The Neumann gap of a polyomino of 21 squares

· · · A B C D E
· F G H I J · ·
· · · K L M · ·
N O P Q R · · ·
S · · T U · · ·

With ∂ψ/∂n = 0 on the boundary of these 21 unit squares, the continuum −∇² has λ₁ = 0. Bound λ₂. Where is its eigenfunction steepest?

Bounds are rounded outwards (lower ones down, upper ones up). Widths come from the printed bounds.

Let m be the mean of ψ on a square. Over adjacent pairs, Σ(m − m′)² ≤ ∫|∇ψ|², and the variance within the squares is at most ∫|∇ψ|²/π². Adding the variances between and within them gives 1/λ₂ ≤ 1/a + 1/π², where a is the gap of the squares' graph Laplacian.

Dropping BI, CJ, KL, LM, QR and TU leaves a tree. Join every pair of squares by its path. By Cauchy–Schwarz, 21/a is at most the largest total length of the paths through one link.

link | smaller side | sizes | each side's summed distances to it | total length
HK | KNOPQST | 7, 14 | 17, 33 | 7×14 + 14×17 + 7×33 = 567
KQ | NOPQST | 6, 15 | 11, 47 | 6×15 + 15×11 + 6×47 = 537
HI | IJLMRU | 6, 15 | 9, 42 | 6×15 + 15×9 + 6×42 = 477
AH | ABCDE | 5, 16 | 10, 42 | 5×16 + 16×10 + 5×42 = 450
PQ | NOPS | 4, 17 | 6, 63 | 4×17 + 17×6 + 4×63 = 422
AB | BCDE | 4, 17 | 6, 58 | 4×17 + 17×6 + 4×58 = 402
OP | NOS | 3, 18 | 3, 80 | 3×18 + 18×3 + 3×80 = 348
BC | CDE | 3, 18 | 3, 75 | 3×18 + 18×3 + 3×75 = 333
IL | LRU | 3, 18 | 3, 60 | 3×18 + 18×3 + 3×60 = 288
NO | NS | 2, 19 | 1, 98 | 2×19 + 19×1 + 2×98 = 253
CD | DE | 2, 19 | 1, 93 | 2×19 + 19×1 + 2×93 = 243
LR | RU | 2, 19 | 1, 78 | 2×19 + 19×1 + 2×78 = 213
IJ | JM | 2, 19 | 1, 63 | 2×19 + 19×1 + 2×63 = 183
GH | FG | 2, 19 | 1, 54 | 2×19 + 19×1 + 2×54 = 165
NS | S | 1, 20 | 0, 117 | 20 + 117 = 137
DE | E | 1, 20 | 0, 112 | 20 + 112 = 132
RU | U | 1, 20 | 0, 97 | 20 + 97 = 117
JM | M | 1, 20 | 0, 82 | 20 + 82 = 102
FG | F | 1, 20 | 0, 73 | 20 + 73 = 93
QT | T | 1, 20 | 0, 72 | 20 + 72 = 92

So a ≥ 1/27 and λ₂ ≥ 0.0368. The full Laplacian has the diagonal (2, 3, 3, 2, 1, 1, 2, 4, 4, 3, 3, 4, 2, 2, 2, 2, 4, 3, 1, 2, 2). With 0.101 taken off it, the pivots are 1.90, 2.37, 2.48, 1.50, 0.230, 0.899, 0.787, 1.94, 2.46, 1.17, 1.99, 2.02, −0.706, 1.90, 1.37, 1.17, 3.41, 3.55, 0.013, 0.887, 0.345. Only M's is negative, so a > 0.101 and λ₂ ≥ 0.0999. From above, try a bilinear ψ with these corner values:

  ·   ·   ·  −6  −7  −8 −10 −11 −12
  ·  −6  −6  −6  −6  −7  −9 −11 −12
  ·  −6  −6  −4  −3  −5  −6   ·   ·
 23  20  14   4   0  −2  −5   ·   ·
 23  21  13   5   2   1   ·   ·   ·
 24  24   ·   3   3   2   ·   ·   ·

Summed from A to U, ∫|∇ψ|² = (4 + 12 + 30 + 16 + 6 + 0 + 16 + 40 + 52 + 52 + 220 + 78 + 52 + 40 + 298 + 490 + 88 + 52 + 34 + 24 + 12)/6 = 808/3, ∫ψ² = (1408 + 1770 + 2616 + 3790 + 4764 + 1296 + 1096 + 832 + 1018 + 1666 + 124 + 264 + 754 + 17050 + 10552 + 3160 + 316 + 28 + 19060 + 390 + 150)/36 = 18026/9 and ∫ψ = −1/2. Without its mean, ψ gives λ₂ ≤ 0.135. On triangles of diameter h, Crouzeix–Raviart elements with Liu's correction, and conforming linear ones, give these lower and upper bounds:

h | edges | lower | upper | width/upper | time
1 | 142 | 0.110 | 0.134 | 18% | 10 ms
1/2 | 536 | 0.1163 | 0.1257 | 7.5% | 30 ms
1/4 | 2080 | 0.1189 | 0.1226 | 3.0% | 50 ms
1/8 | 8192 | 0.1199 | 0.1215 | 1.3% | 0.4 s (also bounding λ₃ to λ₆)

As the last mesh also gives λ₃ ≥ 0.278, the level is simple. An accurate trial state spends these percentages of its kinetic energy in each square, uncertified:

 ·  ·  · <1  1  2  2 <1
 · <1  1  3  2  2  ·  ·
 ·  ·  · 11  5  2  ·  ·
 4 18 28 12  4  ·  ·  ·
 1  ·  ·  1  1  ·  ·  ·

O, P and Q take 58% of it, on 14% of the area.